Rydberg blockade on a triangulated polyhedron with 18 vertices, at detuning Δ = 1

Among 18 atoms, the blockaded pairs are the path 1–2–…–18, 1–3, 1–6, 1–13, 1–14, 2–4, 2–5, 2–6, 3–12, 3–13, 4–11, 4–12, 5–8, 5–11, 6–8, 6–14, 7–9, 7–14, 7–15, 8–10, 8–11, 9–15, 9–18, 10–17, 10–18, 11–17, 12–17, 13–16, 13–17, 14–16, 15–18, 16–18. No such pair may be doubly excited. In units of half the Rabi frequency, H = −Σ σˣᵢ − Δk on the allowed configurations, where k counts excited atoms and Δ = 1. Bound the lowest energy E₀.

Bounds, including those on Hψ/ψ, ⟨k⟩ and the cliques' levels, are rounded outwards (lower ones down, upper ones up). Widths come from the printed bounds.

Keeping the blockade only inside the cliques {1,2,3}, {4,5,11}, {6,7,14}, {8,9,10}, {12,13,17}, {15,16,18} enlarges the space, which can only lower the energy. Each clique is then a superatom whose drive grows as √size, with lowest level −(1 + √(1 + 4×3))/2 > −2.303, so E₀ ≥ −6×2.303 = −13.818.

Off-diagonal elements are ≤ 0, so E₀ ≥ min Hψ/ψ for any ψ > 0 (Barta). The N(k) configurations with k excitations leave at most F(k) atoms free to be excited. Take ψ = 0.77ᵏ. Then Hψ/ψ (last column) is lowest for an excited set that leaves the most free:
k | N | such a set | its free atoms | F | −k/0.77 − k − 0.77F ≥
0 | 1 | {} | {1…18} | 18 | −13.86
1 | 18 | {1} | {4,5,7…12,15,16,17,18} | 12 | −11.54
2 | 105 | {1,4} | {7,8,9,10,15,16,17,18} | 8 | −10.76
3 | 226 | {1,5,12} | {7,9,10,15,16,18} | 6 | −11.52
4 | 150 | {1,5,7,12} | {10,16,18} | 3 | −11.51
5 | 18 | {1,5,7,10,12} | {16} | 1 | −12.27
6 | 1 | {1,5,7,10,12,16} | {} | 0 | −13.8
So this ψ gives E₀ ≥ −13.86. From above, ψ = 0.65ᵏ weights the rows by N×0.4225ᵏ ≈ 1, 7.61, 18.7, 17.0, 4.78, 0.242, 0.00569. The unrounded weights give ⟨k⟩ ≥ 2.359, so E₀ ≤ −(1 + 2/0.65)⟨k⟩ ≤ −9.61.

Now let ψ be any function of k. Barta gives E₀ ≥ −11.53 if every ratio r(k) = ψ(k+1)/ψ(k) has F(k)r(k) ≤ 11.53 − k − k/r(k−1). Rounding each down:
  r(0) = 11.53/18 → 0.6405
  r(1) = (11.53 − 1 − 1/0.6405)/12 → 0.7473
  r(2) = (11.53 − 2 − 2/0.7473)/8 → 0.8567
  r(3) = (11.53 − 3 − 3/0.8567)/6 → 0.838
  r(4) = (11.53 − 4 − 4/0.838)/3 → 0.9189
  r(5) = (11.53 − 5 − 5/0.9189)/1 → 1.0887
and finally 11.53 − 6 − 6/1.0887 ≈ 0.019 ≥ 0. This is a tridiagonal eigenproblem with squared off-diagonals (k+1)F(k) = 18, 24, 24, 24, 15, 6. Rayleigh's upper bound replaces F(k) by its mean (k+1)N(k+1)/N(k), giving 18, 2²×105/18 ≈ 23.3, 3²×226/105 ≈ 19.4, 4²×150/226 ≈ 10.6, 5²×18/150 ≈ 3.00, 6²×1/18 ≈ 2.00.

Or each excited atom brings its own factor:
atoms | neighbours | factor | true occupation ≈
1, 5, 7, 10, 12, 16 | 1: {2,3,6,13,14} | 0.9 | 0.51
2, 3, 4, 9, 15, 18 | 2: {1,3,4,5,6} | 0.61 | 0.04
6, 8, 11, 13, 14, 17 | 6: {1,2,5,7,8,14} | 0.61 | 0.02
Of the 519 configurations, none is worse than the first of these three:
  none excited, all free: −6×0.9 − 12×0.61 ≥ −12.720
  {4,6,10,13,15} excited, none free: −5 − 4/0.61 − 1/0.9 ≥ −12.669
  {1,5,7,10,12,16} excited, none free: −6 − 6/0.9 ≥ −12.667
So E₀ ≥ −12.720, against −13.86 with one factor.

Barta's and Rayleigh's bounds, each optimized separately, with parameters counted after symmetry and widths relative to the 4.0984 that driving provably gains below −6:
  ψ(k), from the two tridiagonal eigenvalues (6 parameters): [−11.5293, −9.6836], 45%
  a factor per excited atom (3 parameters): [−12.6870, −10.0360], 65%
  × a function of k (8 parameters): [−11.0450, −10.0608], 24%
  × a factor per free atom (11 parameters): [−10.4354, −10.0848], 8.6%
  × second-neighbour pair factors (17 parameters): [−10.3015, −10.0922], 5.1%
  eigenvector (all 519 configurations): [−10.0985, −10.0984]

Eigenvectors also give E₀ ≥ −9.3232 at Δ = 0.75 and −11.0512 at 1.25. By concavity in Δ, the ground state's ⟨k⟩ lies between 4(10.0984 − 9.3232) = 3.1008 and 4(11.0512 − 10.0984) = 3.8112.